Temple and Lehmann bounds for a Coulomb potential with an exponential core in two dimensions, |m| = 1

In the continuum in two dimensions, H = −½∇² + V(r) in atomic units, with V(r) = −1/r + 0.5e^(−2r). Bound the lowest level E with |m| = 1, using N-term polynomials in r times r^(3/2) e^(−0.6r) or in r² times r^(3/2) e^(−0.09r²) as reduced radial functions. Errors are relative to the binding energy.

Bounds are rounded outwards (lower ones down, upper ones up), and Temple's parameter ρ is rounded down. Errors and the gap come from the printed numbers.

Temple's bound, E ≥ ⟨H⟩ − σ²/(ρ − ⟨H⟩) with σ² = ⟨H²⟩ − ⟨H⟩², follows from (H − E)(H − ρ) ≥ 0. It needs a ρ above ⟨H⟩ and no higher than the rest of this sector's spectrum. Interval arithmetic shows V ≥ −1/r. That Coulomb potential, a constant plus ½[−b/r] with b = 2, adds ½[−b²/(2n + 3)²] to that constant for n nodes. It therefore has its second level at ½[−(2/5)²] ≈ −0.0800, so take ρ = −0.08. For reference, node counting gives −0.21049441 < E < −0.21049440. The tables give the N-term Ritz upper bound, that state's variance and Temple bound, and Lehmann's lower bound. Brackets give errors from the middle of the node count's interval.

For u = r^(3/2) e^(−0.6r), Hu/u = −0.1/r − 0.18 + 0.5e^(−2r). ⟨1/r⟩ = 2/5 = 0.4 and ⟨e^(−2r)⟩ = 81/4096 ≈ 0.0197754, so ⟨H⟩ ≈ −0.2101123. The square is 0.01/r² + 0.036/r + 0.0324 − 0.1e^(−2r)/r − 0.18e^(−2r) + 0.25e^(−4r), so ⟨H²⟩ ≈ 0.00240000 + 0.01440000 + 0.03240000 − 0.00210938 − 0.00355957 + 0.00070901 ≈ 0.04424006 and σ² ≈ 0.00009288. Temple subtracts 0.00009288/0.1301 ≈ 0.0007139.
With u normalized and ru added, the matrices of 1, H and H² are S ≈ [[1, 3.33333], [3.33333, 13.8889]], H ≈ [[−0.210112, −0.68764], [−0.68764, −2.31402]] and G ≈ [[0.0442401, 0.144231], [0.144231, 0.556269]]. From the unrounded entries, Ritz's equation is λ² + 0.23327232λ + 0.0048078295 ≈ 0. Lehmann's bound, the best Temple bound in the span, is the root below ρ of det(G − ρH − λ(H − ρS)), here λ² − 0.29798046λ − 0.10725921 ≈ 0.
N | Ritz | its σ² | its Temple bound | Lehmann
1 | −0.21011 (0.18%) | 0.0000929 | −0.21083 (0.16%) | −0.21083 (0.16%)
2 | −0.210424 (0.033%) | 0.0000981 | −0.21118 (0.33%) | −0.21082 (0.15%)
3 | −0.210473 (0.010%) | 0.0000417 | −0.21080 (0.15%) | −0.21077 (0.13%)
4 | −0.2104900 (0.0021%) | 0.0000397 | −0.21080 (0.15%) | −0.21077 (0.13%)
6 | −0.2104921 (0.0011%) | 0.0000514 | −0.21089 (0.19%) | −0.21069 (0.093%)
8 | −0.2104929 (0.00071%) | 0.0000319 | −0.21074 (0.12%) | −0.210579 (0.040%)
At N = 8 (40 ms), the Ritz state's innermost 1% of probability carries 92% of σ², and its outermost 1% carries under 1%. The node count's ρ = −0.078 would take Lehmann's bound to −0.210574 (0.038%).

For u = r^(3/2) e^(−0.09r²), Hu/u = −1/r + 0.36 − 0.0162r² + 0.5e^(−2r). ⟨1/r⟩ = 3√2 √π/20 ≈ 0.37599424, ⟨r²⟩ = 100/9 ≈ 11.111111 and ⟨e^(−2r)⟩ ≈ 0.012729377, so ⟨H⟩ ≈ −0.189630. The square is 1/r² − 0.72/r + 0.1296 + 0.0324r − 0.011664r² + 0.00026244r⁴ − e^(−2r)/r + 0.36e^(−2r) − 0.0162r²e^(−2r) + 0.25e^(−4r), so ⟨H²⟩ ≈ 0.18000 − 0.27072 + 0.12960 + 0.10152 − 0.12960 + 0.04860 − 0.01079 + 0.00458 − 0.00056 + 0.00031 ≈ 0.05294 and σ² ≈ 0.01698. Temple subtracts 0.01698/0.1096 ≈ 0.1549.
Adding r²u gives S ≈ [[1, 11.1111], [11.1111, 185.185]], H ≈ [[−0.18963, −2.11588], [−2.11588, −21.2088]] and G ≈ [[0.0529421, 0.501655], [0.501655, 6.81987]]. From the unrounded entries, Ritz's equation is λ² + 0.150754λ − 0.00737321 ≈ 0. Lehmann's is λ² + 0.0155416λ − 0.103204 ≈ 0.
N | Ritz | its σ² | its Temple bound | Lehmann
1 | −0.189 (10%) | 0.0170 | −0.345 (64%) | −0.345 (64%)
2 | −0.189 (10%) | 0.01687 | −0.344 (63%) | −0.330 (57%)
3 | −0.2030 (3.6%) | 0.0132 | −0.311 (48%) | −0.275 (31%)
4 | −0.2035 (3.3%) | 0.0134 | −0.313 (49%) | −0.272 (29%)
6 | −0.2068 (1.8%) | 0.0118 | −0.300 (43%) | −0.252 (20%)
8 | −0.2081 (1.1%) | 0.0106 | −0.291 (38%) | −0.241 (14%)
At N = 8 (1.4 s), the Ritz state's innermost 1% of probability carries 78% of σ², and its outermost 1% carries 1%.

With ρ = −0.08, the tables give at best −0.210579 ≤ E ≤ −0.2104929, a gap of 0.041%.